Diamagnetism and the Landau bound combined

(a) A particle in the plane has H = Π² + V, where Π = p − A and ħ = 2m = 1. The field curl A is B = 3r/4 + 2, and V = r⁶/2. Enclose its lowest energy E₀ over all angular momenta.
(b) As in (a), with B = 3r + 2.

Bounds are rounded outwards (lower ones down, upper ones up). Gaps and percentages come from the rounded numbers as printed.

(a) As [Π₁, Π₂] = iB, Π² − B is a square. By the diamagnetic inequality also Π² ≥ div W − W² for any radial field W, with div W = W′ + W/r. Mixing them in shares θ and 1 − θ gives H ≥ U = V + θB + (1 − θ)(div W − W²).

θ = 1 has U = r⁶/2 + 3r/4 + 2, and so E₀ ≥ 2.

θ = 0 with W = r³/2 + r has
  U = r⁶/2 + (−r⁶/4 − r⁴ + r² + 2) = r⁶/4 − r⁴ + r² + 2
  U − 2 = r⁶/4 − r⁴ + r² = (1/4)r²(r² − 2)² ≥ 0
so E₀ ≥ 2.

θ = 3/4 with W = r³/2 + 2r has
  U = r⁶/2 + (3/4)(3r/4 + 2) + (1/4)(−r⁶/4 − 2r⁴ − 2r² + 4) = 7r⁶/16 − r⁴/2 − r²/2 + 9r/16 + 5/2
  U − 197/80 = 7r⁶/16 − r⁴/2 − r²/2 + 9r/16 + 3/80 = (r − 1)²(7r⁴/16 + 67r³/80 + 59r²/80 + 51r/80 + 3/80) + 3r⁵/80 ≥ 0
so E₀ ≥ 197/80 > 2.462.

Upper bound. Take A azimuthal, of size r²/4 + r. Radial states see the potential r⁶/2 + r⁴/16 + r³/2 + r². The state ψ = e^(−a²r²/2) has ⟨rⁿ⁺²⟩/⟨rⁿ⟩ = (n + 2)/(2a²) and ⟨r⟩ = √π/(2a), and kinetic energy a². So ⟨H⟩ = a² + 3/a⁶ + 1/(8a⁴) + 3√π/(8a³) + 1/a², which has a minimum near a = 1.42, and a = 7/5 gives E₀ ≤ 49/25 + 46875/117649 + 625/19208 + 375√π/2744 + 25/49 < 3.144.

So 2.462 ≤ E₀ ≤ 3.144, a gap of 25% of ⟨Π²⟩ (2.75). Numerically (uncertified) E₀ ≈ 3.0846. On the same scale the lower bounds 2.000, 2.000 and 2.462 miss it by 39%, 39% and 23%, and the upper by 2.2%.

(b) θ = 1 has U = r⁶/2 + 3r + 2, and so E₀ ≥ 2.

θ = 0 with W = r³/2 + r has
  U = r⁶/2 + (−r⁶/4 − r⁴ + r² + 2) = r⁶/4 − r⁴ + r² + 2
  U − 2 = r⁶/4 − r⁴ + r² = (1/4)r²(r² − 2)² ≥ 0
so E₀ ≥ 2.

θ = 3/4 with W = 5r/2 + 3/8 has
  U = r⁶/2 + (3/4)(3r + 2) + (1/4)(−25r²/4 − 15r/8 + 311/64 + 3/(8r)) = r⁶/2 − 25r²/16 + 57r/32 + 695/256 + 3/(32r)
  r(U − 27/8) = r⁷/2 − 25r³/16 + 57r²/32 − 169r/256 + 3/32 = (r − 3/4)²[(1/2)r³(r + 3/4)² + (r − 1/3)²(9r/16 + 8303/6912) + (121/6912)(r − 125/132)²] + (1/4096)(r − 5)² + 245/65536 ≥ 0
so E₀ ≥ 27/8 = 3.375.

Upper bound. Take A azimuthal, of size r² + r. Radial states see the potential r⁶/2 + r⁴ + 2r³ + r². The state ψ = e^(−a²r²/2) has ⟨rⁿ⁺²⟩/⟨rⁿ⟩ = (n + 2)/(2a²) and ⟨r⟩ = √π/(2a), and kinetic energy a². So ⟨H⟩ = a² + 3/a⁶ + 2/a⁴ + 3√π/(2a³) + 1/a², which has a minimum near a = 1.59, and a = 8/5 gives E₀ ≤ 64/25 + 46875/262144 + 625/2048 + 375√π/1024 + 25/64 < 4.084.

So 3.375 ≤ E₀ ≤ 4.084, a gap of 18% of ⟨Π²⟩ (3.88). Numerically (uncertified) E₀ ≈ 4.0417. On the same scale the lower bounds 2.000, 2.000 and 3.375 miss it by 53%, 53% and 17%, and the upper by 1.1%.